What an optimal T2′ certificate looks like

Example 1: acrylamide, in the valence orbitals of 6-31G

Acrylamide (C₃H₅NO, SMILES C=CC(N)=O, with its heavy atoms numbered from the left). Its nuclei are fixed at these points, in Å:
C1 0.026 −1.969 0
C2 0.642 −0.797 0
C3 −0.131 0.472 0
N 0.638 1.591 0
O −1.342 0.526 0
H6 −1.052 −2.004 0
H7 0.555 −2.906 0
H8 1.72 −0.716 0
H9 0.184 2.489 0
H10 1.641 1.559 0
We keep 28 electrons in 25 localized RHF/6-31G valence orbitals, freeze 10 core electrons and leave out everything beyond the span of the intrinsic atomic orbitals (built on a minimal ANO-RCC basis). Filled in Hartree–Fock: 1 = σ(C1–C2), 2 = πz(C1–C2), 3 = σ(C1–H6), 4 = σ(C1–H7), 5 = σ(C2–C3), 6 = σ(C2–H8), 7 = σ(C3–N), 8 = σ(C3–O), 9 = πz(C3–O), 10 = pz(N), 11 = σ(N–H9), 12 = σ(N–H10), 13 = sp(O), 14 = p(O). Empty: 15 = σ*(C1–C2), 16 = πz*(C1–C2), 17 = σ*(C1–H6), 18 = σ*(C1–H7), 19 = σ*(C2–C3), 20 = σ*(C2–H8), 21 = σ*(C3–N), 22 = σ*(C3–O), 23 = πz*(C3–O), 24 = σ*(N–H9), 25 = σ*(N–H10).

H is the Hamiltonian in these orbitals, defined by its integrals rounded to doubles, and E₀ is its lowest singlet energy, in this finite basis and not the continuum. Energies are in millihartree, measured from the Hartree–Fock energy, rounded to −245.71772 hartree. Hartree–Fock means the solution that our iterations reach, which need not be the lowest. Bounds are proved, rounding errors included, and other numbers are only computed. The bounds are rounded outwards, and the windows between them come from the printed numbers. A solve can stop short of its optimum, usually by under 0.1 millihartree, so two solves of the same program can differ slightly.

A lower bound L comes from a semidefinite program that writes H − L as a sum of squares, plus terms that vanish at this electron number and spin. The P, Q and G conditions supply the squares O†O in which O is a sum of terms a_p a_q (P), of terms a†_p a†_q (Q), or of terms a†_p a_q and a constant (G). The T2′ condition supplies (C + u)†(C + u) + (C + v)(C + v)†, whose three-body parts cancel. Here C is a sum of cubic terms a†_p a_q a_r, and u and v are sums of single annihilators. We use the doublet part of T2′, in which C has spin ½ and is a sum of terms E_pq a_r, where E_pq = a†_p↑ a_q↑ + a†_p↓ a_q↓. The dual program minimizes the energy over one- and two-electron density matrices that give the vanishing terms a zero mean and no allowed square a negative one. No real state need have these relaxed density matrices. A square's mean is a quadratic form in its coefficients, so each condition says that this form's matrix has no negative eigenvalue. To write it, we normal-order the terms with respect to Hartree–Fock, and count distinct products of spin-orbital operators as orthonormal.

An upper bound comes from a trial state, for which we try two or more choices of orbitals and starting point, suggested by a rough solve with T2′, and keep the most promising. Apart from the bound, we compute the state's second-order perturbation correction, from a random sample of its terms if there are too many to sum. After the rough solve, each solve starts near the trial state's density matrices or from an earlier solution, so a relaxed value that hardly affects the lower bound can stay too close to the trial state's.

A selected-CI trial state of about 1 million determinants in localized orbitals gives E₀ ≤ −303.5, and second-order perturbation theory would lower its energy by 1.5. P, Q and G give E₀ ≥ −412.6, so the window between the bounds is 109.1 wide. Adding T2′ gives E₀ ≥ −308.4, a window of 4.9.

Where the energy is. The pair energy of two occupied orbitals is the mean of the terms of H that move an electron from each into the empty orbitals.
pair (a selection) | in the trial state | relaxed, with P, Q and G | relaxed, with T2′ too
1,2: σ(C1–C2), πz(C1–C2) | −16.5 | −20.5 | −16.8
2,2: πz(C1–C2), πz(C1–C2) | −22.8 | −24.1 | −22.9
3,3: σ(C1–H6), σ(C1–H6) | −14.7 | −18.9 | −14.9
4,4: σ(C1–H7), σ(C1–H7) | −14.8 | −18.9 | −14.9
6,6: σ(C2–H8), σ(C2–H8) | −14.7 | −19.0 | −14.8
8,9: σ(C3–O), πz(C3–O) | −18.7 | −20.2 | −18.9
11,11: σ(N–H9), σ(N–H9) | −14.8 | −18.2 | −14.9

Where the slack is. The certificate isn't unique, since a conserved quantity such as N̂ times an annihilator can be moved between C and u and v. We move all of those out of C, which makes its coefficients traceless. A block's weight is the sum of its squared coefficients, its rank counts its orthogonal squares that weigh over 1 millihartree, and its slack is the mean of its squares in the trial state. The slacks add up to the window, apart from rounding. A spin multiplet of squares counts once in the rank, and in full in the weight. With T2′, the ranks can depend on how many squares our solver starts with, and need not be what the optimum requires. With P, Q and G alone:
block | rank | weight | slack
singlet P | 39 | 1500 | 4.28
triplet P | 11 | 2000 | 3.28
singlet Q | 82 | 6200 | 10.67
triplet Q | 39 | 6500 | 7.12
singlet G | 153 | 28000 | 63.96
triplet G | 85 | 9600 | 19.65
With T2′:
block | rank | weight | slack
singlet P | 7 | 730 | 0.05
triplet P | 0 | under 1 | 0.00
singlet Q | 20 | 3000 | 0.12
triplet Q | 5 | 720 | 0.02
singlet G | 13 | 2500 | 0.72
triplet G | 8 | 200 | 0.01
T2′ | 25 | 27000 | 3.85

Dressed annihilators. The Hartree–Fock state is annihilated by a_s if s is empty and by a†_s if s is filled. So call a_s the leading term of s, in u if s is empty and in v if it is filled. Let Z be the Gram matrix of the T2′ squares' coefficients, shared equally between the two spins, and let W be its block on the leading terms. Column s of Z W⁻¹ defines a square τ_s with the coefficient 1 on the leading term of s and 0 on the other leading terms. With no repulsion, W could be f − μ on the empty orbitals and μ − f on the filled ones, for the Fock matrix f and a Fermi level μ. The table compares them. It then gives, in thousandths, the trial state's mean of the leading term's square alone (n_s or 1 − n_s, for one spin), its mean of τ_s, and the mean of τ_s at the relaxed density matrices of P, Q and G, where a negative value is a violation. We start the solver with each W_ss near |f_ss − μ|. We stop it once the bound has settled, so a W_ss that hardly affects the bound can still be well off its optimal value.
orbital | f_ss | W_ss | leading term alone | τ_s | τ_s, relaxed
1 σ(C1–C2) | −886 | 557 | 9.5 | 0.18 | −5.7
2 πz(C1–C2) | −416 | 179 | 39.5 | 0.51 | −8.1
3 σ(C1–H6) | −689 | 407 | 10.9 | 0.14 | −5.1
4 σ(C1–H7) | −701 | 427 | 10.9 | 0.13 | −5.1
5 σ(C2–C3) | −806 | 470 | 11.6 | 0.29 | −10.1
6 σ(C2–H8) | −705 | 426 | 11.0 | 0.15 | −5.9
7 σ(C3–N) | −968 | 623 | 10.2 | 0.18 | −5.1
8 σ(C3–O) | −1196 | 823 | 9.3 | 0.15 | −1.8
9 πz(C3–O) | −495 | 206 | 26.1 | 0.46 | −4.2
10 pz(N) | −469 | 182 | 9.9 | 0.63 | −8.5
11 σ(N–H9) | −848 | 543 | 10.3 | 0.10 | −3.2
12 σ(N–H10) | −864 | 552 | 10.2 | 0.10 | −3.3
13 sp(O) | −803 | 479 | 2.1 | 0.12 | −0.6
14 p(O) | −471 | 149 | 5.4 | 0.28 | 0.1
15 σ*(C1–C2) | 886 | 723 | 9.8 | 0.15 | −5.7
16 πz*(C1–C2) | 231 | 143 | 41.6 | 0.68 | 1.9
17 σ*(C1–H6) | 656 | 543 | 10.7 | 0.12 | −4.8
18 σ*(C1–H7) | 650 | 538 | 10.5 | 0.11 | −4.1
19 σ*(C2–C3) | 678 | 517 | 12.8 | 0.28 | −11.2
20 σ*(C2–H8) | 654 | 530 | 10.8 | 0.14 | −4.7
21 σ*(C3–N) | 733 | 564 | 13.2 | 0.23 | −10.3
22 σ*(C3–O) | 864 | 675 | 11.6 | 0.17 | −6.1
23 πz*(C3–O) | 281 | 177 | 34.6 | 0.70 | −14.0
24 σ*(N–H9) | 594 | 454 | 10.6 | 0.13 | −4.4
25 σ*(N–H10) | 590 | 444 | 10.8 | 0.14 | −4.5

Off the diagonal:
orbitals (a selection) | f_st | W_st
8,13 (occupied) | −307 | 286
7,11 (occupied) | −161 | 139
7,12 (occupied) | −155 | 132
11,12 (occupied) | −151 | 138
18,20 (empty) | −90 | −81
16,23 (empty) | 88 | 70
17,19 (empty) | −81 | −71
18,19 (empty) | 75 | 67

Double excitations. If the state has the amplitude t on the excitation i↑ j↓ → a↑ b↓, then to first order τ_a needs the term −t E_bj a_i and τ_i the term t E_jb a_a, in order to vanish on it. First-order perturbation theory with the diagonal of f gives t = −(ai|bj)/Δ, where Δ = f_aa + f_bb − f_ii − f_jj. The trial state's counterpart is ⟨a†_a↑ a†_b↓ a_j↓ a_i↑⟩.
i,j → a,b (a selection) | (ai|bj) | Δ | first-order t | trial state | coefficient in τ_a | in τ_i
1,1 → 15,15: σ(C1–C2), σ(C1–C2) → σ*(C1–C2), σ*(C1–C2) | 145 | 3544 | −0.041 | −0.053 | 0.051 | −0.049
1,2 → 15,16: σ(C1–C2), πz(C1–C2) → σ*(C1–C2), πz*(C1–C2) | 107 | 2419 | −0.044 | −0.049 | 0.052 | −0.049
2,1 → 15,16: πz(C1–C2), σ(C1–C2) → σ*(C1–C2), πz*(C1–C2) | 24 | 2419 | −0.010 | −0.022 | 0.016 | −0.020
2,2 → 16,16: πz(C1–C2), πz(C1–C2) → πz*(C1–C2), πz*(C1–C2) | 135 | 1294 | −0.104 | −0.163 | 0.162 | −0.147
2,3 → 16,17: πz(C1–C2), σ(C1–H6) → πz*(C1–C2), σ*(C1–H6) | 36 | 1992 | −0.018 | −0.020 | 0.021 | −0.020
2,9 → 16,16: πz(C1–C2), πz(C3–O) → πz*(C1–C2), πz*(C1–C2) | −12 | 1373 | 0.009 | 0.023 | −0.023 | 0.018
3,3 → 17,17: σ(C1–H6), σ(C1–H6) → σ*(C1–H6), σ*(C1–H6) | 159 | 2690 | −0.059 | −0.087 | 0.073 | −0.070
4,4 → 18,18: σ(C1–H7), σ(C1–H7) → σ*(C1–H7), σ*(C1–H7) | 159 | 2702 | −0.059 | −0.088 | 0.073 | −0.068
5,5 → 19,19: σ(C2–C3), σ(C2–C3) → σ*(C2–C3), σ*(C2–C3) | 154 | 2968 | −0.052 | −0.072 | 0.065 | −0.071
6,6 → 20,20: σ(C2–H8), σ(C2–H8) → σ*(C2–H8), σ*(C2–H8) | 159 | 2718 | −0.058 | −0.087 | 0.072 | −0.070
7,7 → 21,21: σ(C3–N), σ(C3–N) → σ*(C3–N), σ*(C3–N) | 166 | 3402 | −0.049 | −0.063 | 0.053 | −0.068
7,10 → 21,23: σ(C3–N), pz(N) → σ*(C3–N), πz*(C3–O) | 74 | 2451 | −0.030 | −0.037 | 0.030 | −0.040
8,8 → 22,22: σ(C3–O), σ(C3–O) → σ*(C3–O), σ*(C3–O) | 179 | 4120 | −0.043 | −0.054 | 0.041 | −0.064
8,9 → 22,23: σ(C3–O), πz(C3–O) → σ*(C3–O), πz*(C3–O) | 118 | 2836 | −0.042 | −0.049 | 0.035 | −0.061
9,9 → 23,23: πz(C3–O), πz(C3–O) → πz*(C3–O), πz*(C3–O) | 132 | 1552 | −0.085 | −0.112 | 0.079 | −0.127
10,10 → 23,23: pz(N), pz(N) → πz*(C3–O), πz*(C3–O) | 59 | 1500 | −0.039 | −0.045 | 0.040 | −0.053
11,11 → 24,24: σ(N–H9), σ(N–H9) → σ*(N–H9), σ*(N–H9) | 169 | 2884 | −0.059 | −0.084 | 0.069 | −0.078
11,12 → 24,25: σ(N–H9), σ(N–H10) → σ*(N–H9), σ*(N–H10) | 56 | 2896 | −0.019 | −0.021 | 0.016 | −0.019
12,12 → 25,25: σ(N–H10), σ(N–H10) → σ*(N–H10), σ*(N–H10) | 170 | 2908 | −0.058 | −0.084 | 0.069 | −0.078
14,9 → 21,23: p(O), πz(C3–O) → σ*(C3–N), πz*(C3–O) | 43 | 1980 | −0.022 | −0.023 | 0.023 | −0.025

Other terms. These are the largest coefficients of E_pq a_r in some of the τ_s. Before each we give the integral (sr|pq), to which its product with a†_s contributes.

τ_6, led by σ(C2–H8):
p,q,r | (sr|pq) | coefficient
20,20,6: σ*(C2–H8), σ*(C2–H8), σ(C2–H8) | 647 | −0.16
6,6,6: σ(C2–H8), σ(C2–H8), σ(C2–H8) | 691 | −0.09
6,20,20: σ(C2–H8), σ*(C2–H8), σ*(C2–H8) | 159 | −0.07
6,20,6: σ(C2–H8), σ*(C2–H8), σ(C2–H8) | 5 | 0.06
6,6,20: σ(C2–H8), σ(C2–H8), σ*(C2–H8) | 5 | 0.06
20,20,20: σ*(C2–H8), σ*(C2–H8), σ*(C2–H8) | −6 | 0.06
15,15,20: σ*(C1–C2), σ*(C1–C2), σ*(C2–H8) | 111 | −0.05
20,6,20: σ*(C2–H8), σ(C2–H8), σ*(C2–H8) | 159 | −0.05

τ_16, led by πz*(C1–C2):
p,q,r | (sr|pq) | coefficient
4,4,2: σ(C1–H7), σ(C1–H7), πz(C1–C2) | 110 | 0.21
3,3,2: σ(C1–H6), σ(C1–H6), πz(C1–C2) | 110 | 0.21
18,18,2: σ*(C1–H7), σ*(C1–H7), πz(C1–C2) | 106 | 0.20
17,17,2: σ*(C1–H6), σ*(C1–H6), πz(C1–C2) | 104 | 0.19
4,4,16: σ(C1–H7), σ(C1–H7), πz*(C1–C2) | 410 | 0.16
16,2,2: πz*(C1–C2), πz(C1–C2), πz(C1–C2) | 135 | 0.16
18,18,16: σ*(C1–H7), σ*(C1–H7), πz*(C1–C2) | 406 | 0.16
3,3,16: σ(C1–H6), σ(C1–H6), πz*(C1–C2) | 412 | 0.16

τ_22, led by σ*(C3–O):
p,q,r | (sr|pq) | coefficient
8,8,22: σ(C3–O), σ(C3–O), σ*(C3–O) | 768 | 0.11
13,13,13: sp(O), sp(O), sp(O) | 60 | 0.07
14,14,22: p(O), p(O), σ*(C3–O) | 597 | 0.07
13,13,22: sp(O), sp(O), σ*(C3–O) | 553 | 0.05
22,22,22: σ*(C3–O), σ*(C3–O), σ*(C3–O) | 717 | 0.05
9,8,23: πz(C3–O), σ(C3–O), πz*(C3–O) | 46 | 0.05
14,14,8: p(O), p(O), σ(C3–O) | −155 | −0.05
13,13,8: sp(O), sp(O), σ(C3–O) | −152 | −0.05

How the squares rebuild H. The term a†_s↑ a†_p↓ a_q↓ a_r↑ has the coefficient (sr|pq) in H. The T2′ squares supply it through products of a cubic term with a single operator from u or v, which can carry any of the four indices, and through products of two cubic terms. Up to rounding, the parts in each row add up to the integral.
integral (a selection) | value | single s | single r | single p | single q | two cubic terms | P | Q and G
(1,2|15,16) | 45 | 18 | 6 | 11 | 5 | 5 | 0 | 0
(5,23|19,23) | −25 | −14 | −5 | −1 | −4 | −1 | 0 | 0
(8,9|22,23) | 46 | 3 | 2 | 22 | 12 | 5 | 0 | 2
(8,13|8,22) | −35 | −16 | −1 | −15 | −18 | 9 | 0 | 6
(8,22|8,22) | 179 | 47 | 28 | 47 | 28 | −6 | 0 | 35
(9,13|9,13) | 79 | 3 | −1 | 3 | −1 | −7 | 0 | 81
(9,13|23,13) | −53 | 1 | −11 | −9 | −9 | 0 | 0 | −25
(12,25|12,25) | 170 | 41 | 31 | 41 | 31 | −14 | 9 | 31
(13,14|13,14) | 106 | 2 | 3 | 2 | 3 | −2 | 0 | 98
(15,16|15,16) | 41 | 8 | 2 | 8 | 2 | 4 | 16 | 0
(22,23|22,23) | 41 | 15 | 2 | 15 | 2 | 3 | 3 | 1

Example 2: piperidine with its C1–H8 bond stretched to 1.25 Å, in the valence orbitals of 6-31G

The definitions and methods carry over from above, with every symbol now referring to this example.

Piperidine (C₅H₁₁N, SMILES C1CCNCC1, with its heavy atoms numbered from the left), with its C1–H8 bond stretched from 1.09 to 1.25 Å. Its nuclei are fixed at these points, in Å:
C1 −0.235 1.44 0
C2 0.237 0.701 1.251
C3 −0.237 −0.757 1.199
N 0.195 −1.453 0
C5 −0.237 −0.757 −1.199
C6 0.237 0.701 −1.251
H7 −1.327 1.487 0
H8 0.201 2.612 0
H9 −0.15 1.185 2.149
H10 1.33 0.723 1.298
H11 0.132 −1.31 2.066
H12 −1.331 −0.785 1.215
H13 1.209 −1.52 0
H14 0.132 −1.31 −2.066
H15 −1.331 −0.785 −1.215
H16 1.33 0.723 −1.298
H17 −0.15 1.185 −2.149
We keep 36 electrons in 35 localized RHF/6-31G valence orbitals, freeze 12 core electrons and leave out everything beyond the span of the intrinsic atomic orbitals (built on a minimal ANO-RCC basis). Filled in Hartree–Fock: 1 = σ(C1–C2), 2 = σ(C1–C6), 3 = σ(C1–H7), 4 = σ(C1–H8), 5 = σ(C2–C3), 6 = σ(C2–H9), 7 = σ(C2–H10), 8 = σ(C3–N), 9 = σ(C3–H11), 10 = σ(C3–H12), 11 = sp(N), 12 = σ(N–C5), 13 = σ(N–H13), 14 = σ(C5–C6), 15 = σ(C5–H14), 16 = σ(C5–H15), 17 = σ(C6–H16), 18 = σ(C6–H17). Empty: 19 = σ*(C1–C2), 20 = σ*(C1–C6), 21 = σ*(C1–H7), 22 = σ*(C1–H8), 23 = σ*(C2–C3), 24 = σ*(C2–H9), 25 = σ*(C2–H10), 26 = σ*(C3–N), 27 = σ*(C3–H11), 28 = σ*(C3–H12), 29 = σ*(N–C5), 30 = σ*(N–H13), 31 = σ*(C5–C6), 32 = σ*(C5–H14), 33 = σ*(C5–H15), 34 = σ*(C6–H16), 35 = σ*(C6–H17).

Energies are in millihartree, measured from the Hartree–Fock energy, rounded to −250.06230 hartree.

A selected-CI trial state of about 1 million determinants in localized orbitals gives E₀ ≤ −397.1, and second-order perturbation theory would lower its energy by 5.7. P, Q and G give E₀ ≥ −573.2, so the window between the bounds is 176.1 wide. Adding T2′ gives E₀ ≥ −407.5, a window of 10.4.

Where the energy is.
pair (a selection) | in the trial state | relaxed, with P, Q and G | relaxed, with T2′ too
4,4: σ(C1–H8), σ(C1–H8) | −18.7 | −22.3 | −19.0
6,6: σ(C2–H9), σ(C2–H9) | −14.8 | −19.2 | −15.0
7,7: σ(C2–H10), σ(C2–H10) | −14.8 | −19.1 | −15.0
10,10: σ(C3–H12), σ(C3–H12) | −15.0 | −19.3 | −15.2
13,13: σ(N–H13), σ(N–H13) | −15.9 | −19.2 | −16.1
15,15: σ(C5–H14), σ(C5–H14) | −15.1 | −19.4 | −15.3

Where the slack is. With P, Q and G alone:
block | rank | weight | slack
singlet P | 71 | 1800 | 5.31
triplet P | 19 | 2900 | 5.41
singlet Q | 100 | 5100 | 15.32
triplet Q | 39 | 6300 | 12.16
singlet G | 242 | 40000 | 109.02
triplet G | 136 | 12000 | 28.80
With T2′:
block | rank | weight | slack
singlet P | 26 | 1500 | 0.18
triplet P | 0 | under 1 | 0.00
singlet Q | 21 | 2400 | 0.19
triplet Q | 1 | 4.2 | 0.00
singlet G | 20 | 3500 | 1.66
triplet G | 5 | 27 | 0.00
T2′ | 35 | 37000 | 8.30

Dressed annihilators.
orbital | f_ss | W_ss | leading term alone | τ_s | τ_s, relaxed
1 σ(C1–C2) | −698 | 464 | 12.6 | 0.38 | −9.4
2 σ(C1–C6) | −698 | 464 | 12.6 | 0.38 | −9.4
3 σ(C1–H7) | −657 | 456 | 11.3 | 0.23 | −5.4
4 σ(C1–H8) | −578 | 396 | 16.7 | 0.28 | −5.9
5 σ(C2–C3) | −701 | 464 | 12.4 | 0.39 | −9.1
6 σ(C2–H9) | −651 | 456 | 11.2 | 0.23 | −5.4
7 σ(C2–H10) | −650 | 450 | 11.2 | 0.22 | −5.2
8 σ(C3–N) | −805 | 556 | 12.5 | 0.35 | −6.8
9 σ(C3–H11) | −657 | 461 | 11.2 | 0.23 | −5.2
10 σ(C3–H12) | −657 | 454 | 11.2 | 0.22 | −5.0
11 sp(N) | −445 | 212 | 3.7 | 0.46 | −2.3
12 σ(N–C5) | −805 | 556 | 12.5 | 0.35 | −6.8
13 σ(N–H13) | −787 | 562 | 11.4 | 0.22 | −3.9
14 σ(C5–C6) | −701 | 464 | 12.4 | 0.39 | −9.1
15 σ(C5–H14) | −657 | 461 | 11.2 | 0.23 | −5.2
16 σ(C5–H15) | −657 | 454 | 11.2 | 0.22 | −5.0
17 σ(C6–H16) | −650 | 450 | 11.2 | 0.22 | −5.2
18 σ(C6–H17) | −651 | 456 | 11.2 | 0.23 | −5.4
19 σ*(C1–C2) | 627 | 418 | 12.7 | 0.39 | −8.6
20 σ*(C1–C6) | 627 | 418 | 12.7 | 0.39 | −8.6
21 σ*(C1–H7) | 649 | 467 | 11.2 | 0.22 | −5.0
22 σ*(C1–H8) | 505 | 338 | 16.9 | 0.31 | −5.7
23 σ*(C2–C3) | 621 | 417 | 13.1 | 0.42 | −9.5
24 σ*(C2–H9) | 652 | 473 | 11.1 | 0.23 | −4.7
25 σ*(C2–H10) | 648 | 466 | 11.1 | 0.22 | −4.7
26 σ*(C3–N) | 628 | 409 | 13.4 | 0.41 | −9.5
27 σ*(C3–H11) | 649 | 470 | 11.2 | 0.22 | −4.6
28 σ*(C3–H12) | 645 | 465 | 11.2 | 0.22 | −5.1
29 σ*(N–C5) | 628 | 409 | 13.4 | 0.41 | −9.5
30 σ*(N–H13) | 621 | 426 | 11.9 | 0.24 | −5.0
31 σ*(C5–C6) | 621 | 417 | 13.1 | 0.43 | −9.5
32 σ*(C5–H14) | 649 | 470 | 11.2 | 0.22 | −4.6
33 σ*(C5–H15) | 645 | 465 | 11.2 | 0.22 | −5.1
34 σ*(C6–H16) | 648 | 466 | 11.1 | 0.22 | −4.7
35 σ*(C6–H17) | 652 | 473 | 11.1 | 0.23 | −4.7

Off the diagonal:
orbitals (a selection) | f_st | W_st
8,13 (occupied) | −161 | 140
8,12 (occupied) | −160 | 137
1,2 (occupied) | −110 | 95
2,3 (occupied) | −107 | 95
24,26 (empty) | 44 | 38
21,35 (empty) | −39 | −35
30,32 (empty) | −39 | −35
26,29 (empty) | 38 | 33

Double excitations.
i,j → a,b (a selection) | (ai|bj) | Δ | first-order t | trial state | coefficient in τ_a | in τ_i
1,2 → 19,20: σ(C1–C2), σ(C1–C6) → σ*(C1–C2), σ*(C1–C6) | 43 | 2650 | −0.016 | −0.020 | 0.019 | −0.019
1,3 → 19,21: σ(C1–C2), σ(C1–H7) → σ*(C1–C2), σ*(C1–H7) | 43 | 2631 | −0.016 | −0.019 | 0.018 | −0.018
1,4 → 19,22: σ(C1–C2), σ(C1–H8) → σ*(C1–C2), σ*(C1–H8) | 44 | 2408 | −0.018 | −0.021 | 0.020 | −0.020
1,6 → 19,24: σ(C1–C2), σ(C2–H9) → σ*(C1–C2), σ*(C2–H9) | −43 | 2628 | 0.016 | 0.019 | −0.018 | 0.018
2,2 → 20,20: σ(C1–C6), σ(C1–C6) → σ*(C1–C6), σ*(C1–C6) | 152 | 2650 | −0.057 | −0.080 | 0.073 | −0.074
3,4 → 21,22: σ(C1–H7), σ(C1–H8) → σ*(C1–H7), σ*(C1–H8) | 44 | 2389 | −0.018 | −0.020 | 0.016 | −0.017
4,4 → 22,22: σ(C1–H8), σ(C1–H8) → σ*(C1–H8), σ*(C1–H8) | 160 | 2166 | −0.074 | −0.113 | 0.096 | −0.097
5,8 → 23,26: σ(C2–C3), σ(C3–N) → σ*(C2–C3), σ*(C3–N) | −39 | 2755 | 0.014 | 0.017 | −0.016 | 0.018
5,9 → 23,27: σ(C2–C3), σ(C3–H11) → σ*(C2–C3), σ*(C3–H11) | −43 | 2628 | 0.016 | 0.019 | −0.017 | 0.019
5,10 → 23,28: σ(C2–C3), σ(C3–H12) → σ*(C2–C3), σ*(C3–H12) | −43 | 2624 | 0.016 | 0.019 | −0.017 | 0.019
8,10 → 26,28: σ(C3–N), σ(C3–H12) → σ*(C3–N), σ*(C3–H12) | 40 | 2735 | −0.015 | −0.017 | 0.016 | −0.017
8,12 → 26,29: σ(C3–N), σ(N–C5) → σ*(C3–N), σ*(N–C5) | −59 | 2866 | 0.021 | 0.024 | −0.021 | 0.024
9,9 → 27,27: σ(C3–H11), σ(C3–H11) → σ*(C3–H11), σ*(C3–H11) | 160 | 2612 | −0.061 | −0.090 | 0.076 | −0.075
9,10 → 27,28: σ(C3–H11), σ(C3–H12) → σ*(C3–H11), σ*(C3–H12) | 44 | 2608 | −0.017 | −0.019 | 0.015 | −0.016
11,11 → 30,30: sp(N), sp(N) → σ*(N–H13), σ*(N–H13) | 29 | 2132 | −0.014 | −0.016 | 0.017 | −0.013
12,12 → 29,29: σ(N–C5), σ(N–C5) → σ*(N–C5), σ*(N–C5) | 170 | 2866 | −0.059 | −0.082 | 0.071 | −0.079
12,13 → 29,30: σ(N–C5), σ(N–H13) → σ*(N–C5), σ*(N–H13) | 60 | 2841 | −0.021 | −0.023 | 0.021 | −0.023
14,18 → 31,35: σ(C5–C6), σ(C6–H17) → σ*(C5–C6), σ*(C6–H17) | −42 | 2625 | 0.016 | 0.019 | −0.017 | 0.018
16,16 → 33,33: σ(C5–H15), σ(C5–H15) → σ*(C5–H15), σ*(C5–H15) | 159 | 2604 | −0.061 | −0.090 | 0.075 | −0.077
17,17 → 34,34: σ(C6–H16), σ(C6–H16) → σ*(C6–H16), σ*(C6–H16) | 158 | 2596 | −0.061 | −0.089 | 0.077 | −0.075
17,18 → 34,35: σ(C6–H16), σ(C6–H17) → σ*(C6–H16), σ*(C6–H17) | 43 | 2601 | −0.017 | −0.018 | 0.015 | −0.015

Other terms.

τ_2, led by σ(C1–C6):
p,q,r | (sr|pq) | coefficient
20,20,2: σ*(C1–C6), σ*(C1–C6), σ(C1–C6) | 623 | −0.10
34,34,20: σ*(C6–H16), σ*(C6–H16), σ*(C1–C6) | −104 | 0.10
21,21,20: σ*(C1–H7), σ*(C1–H7), σ*(C1–C6) | 104 | −0.10
35,35,20: σ*(C6–H17), σ*(C6–H17), σ*(C1–C6) | −104 | 0.10
22,22,20: σ*(C1–H8), σ*(C1–H8), σ*(C1–C6) | 101 | −0.09
3,3,20: σ(C1–H7), σ(C1–H7), σ*(C1–C6) | 96 | −0.09
18,18,20: σ(C6–H17), σ(C6–H17), σ*(C1–C6) | −96 | 0.09
17,17,20: σ(C6–H16), σ(C6–H16), σ*(C1–C6) | −95 | 0.09

τ_20, led by σ*(C1–C6):
p,q,r | (sr|pq) | coefficient
2,2,20: σ(C1–C6), σ(C1–C6), σ*(C1–C6) | 623 | 0.09
34,34,2: σ*(C6–H16), σ*(C6–H16), σ(C1–C6) | −104 | −0.08
35,35,2: σ*(C6–H17), σ*(C6–H17), σ(C1–C6) | −104 | −0.08
21,21,2: σ*(C1–H7), σ*(C1–H7), σ(C1–C6) | 104 | 0.08
22,22,2: σ*(C1–H8), σ*(C1–H8), σ(C1–C6) | 101 | 0.08
19,19,2: σ*(C1–C2), σ*(C1–C2), σ(C1–C6) | 100 | 0.08
18,18,2: σ(C6–H17), σ(C6–H17), σ(C1–C6) | −96 | −0.08
17,17,2: σ(C6–H16), σ(C6–H16), σ(C1–C6) | −95 | −0.08

τ_22, led by σ*(C1–H8):
p,q,r | (sr|pq) | coefficient
4,4,22: σ(C1–H8), σ(C1–H8), σ*(C1–H8) | 596 | 0.18
22,22,22: σ*(C1–H8), σ*(C1–H8), σ*(C1–H8) | 614 | 0.13
22,4,4: σ*(C1–H8), σ(C1–H8), σ(C1–H8) | 160 | 0.10
4,22,4: σ(C1–H8), σ*(C1–H8), σ(C1–H8) | 160 | 0.07
22,4,22: σ*(C1–H8), σ(C1–H8), σ*(C1–H8) | 1 | −0.06
3,3,4: σ(C1–H7), σ(C1–H7), σ(C1–H8) | 103 | 0.06
3,3,22: σ(C1–H7), σ(C1–H7), σ*(C1–H8) | 410 | 0.06
21,21,22: σ*(C1–H7), σ*(C1–H7), σ*(C1–H8) | 421 | 0.05

τ_29, led by σ*(N–C5):
p,q,r | (sr|pq) | coefficient
12,12,29: σ(N–C5), σ(N–C5), σ*(N–C5) | 667 | 0.12
11,11,12: sp(N), sp(N), σ(N–C5) | 141 | 0.09
13,13,12: σ(N–H13), σ(N–H13), σ(N–C5) | 122 | 0.08
8,8,12: σ(C3–N), σ(C3–N), σ(N–C5) | 120 | 0.08
30,30,12: σ*(N–H13), σ*(N–H13), σ(N–C5) | 121 | 0.08
26,26,12: σ*(C3–N), σ*(C3–N), σ(N–C5) | 118 | 0.08
29,29,29: σ*(N–C5), σ*(N–C5), σ*(N–C5) | 660 | 0.08
32,32,12: σ*(C5–H14), σ*(C5–H14), σ(N–C5) | −96 | −0.07

How the squares rebuild H.
integral (a selection) | value | single s | single r | single p | single q | two cubic terms | P | Q and G
(5,26|23,26) | −20 | −7 | −6 | 0 | −6 | 0 | −1 | 0
(8,11|26,11) | −26 | 0 | −4 | −12 | −2 | 1 | 0 | −9
(11,12|11,12) | 37 | −2 | −6 | −2 | −6 | −3 | 0 | 56
(11,13|11,13) | 38 | 2 | −13 | 2 | −13 | −7 | 0 | 66
(12,13|29,13) | 19 | 0 | 5 | 5 | 5 | 1 | 0 | 3
(12,29|12,29) | 170 | 40 | 29 | 40 | 29 | −12 | 4 | 39
(13,30|13,30) | 174 | 43 | 33 | 43 | 33 | −15 | 7 | 30
(23,26|23,26) | 25 | 0 | 2 | 0 | 2 | −3 | 25 | 1
(26,27|26,27) | 24 | 0 | −6 | 0 | −6 | −4 | 39 | 1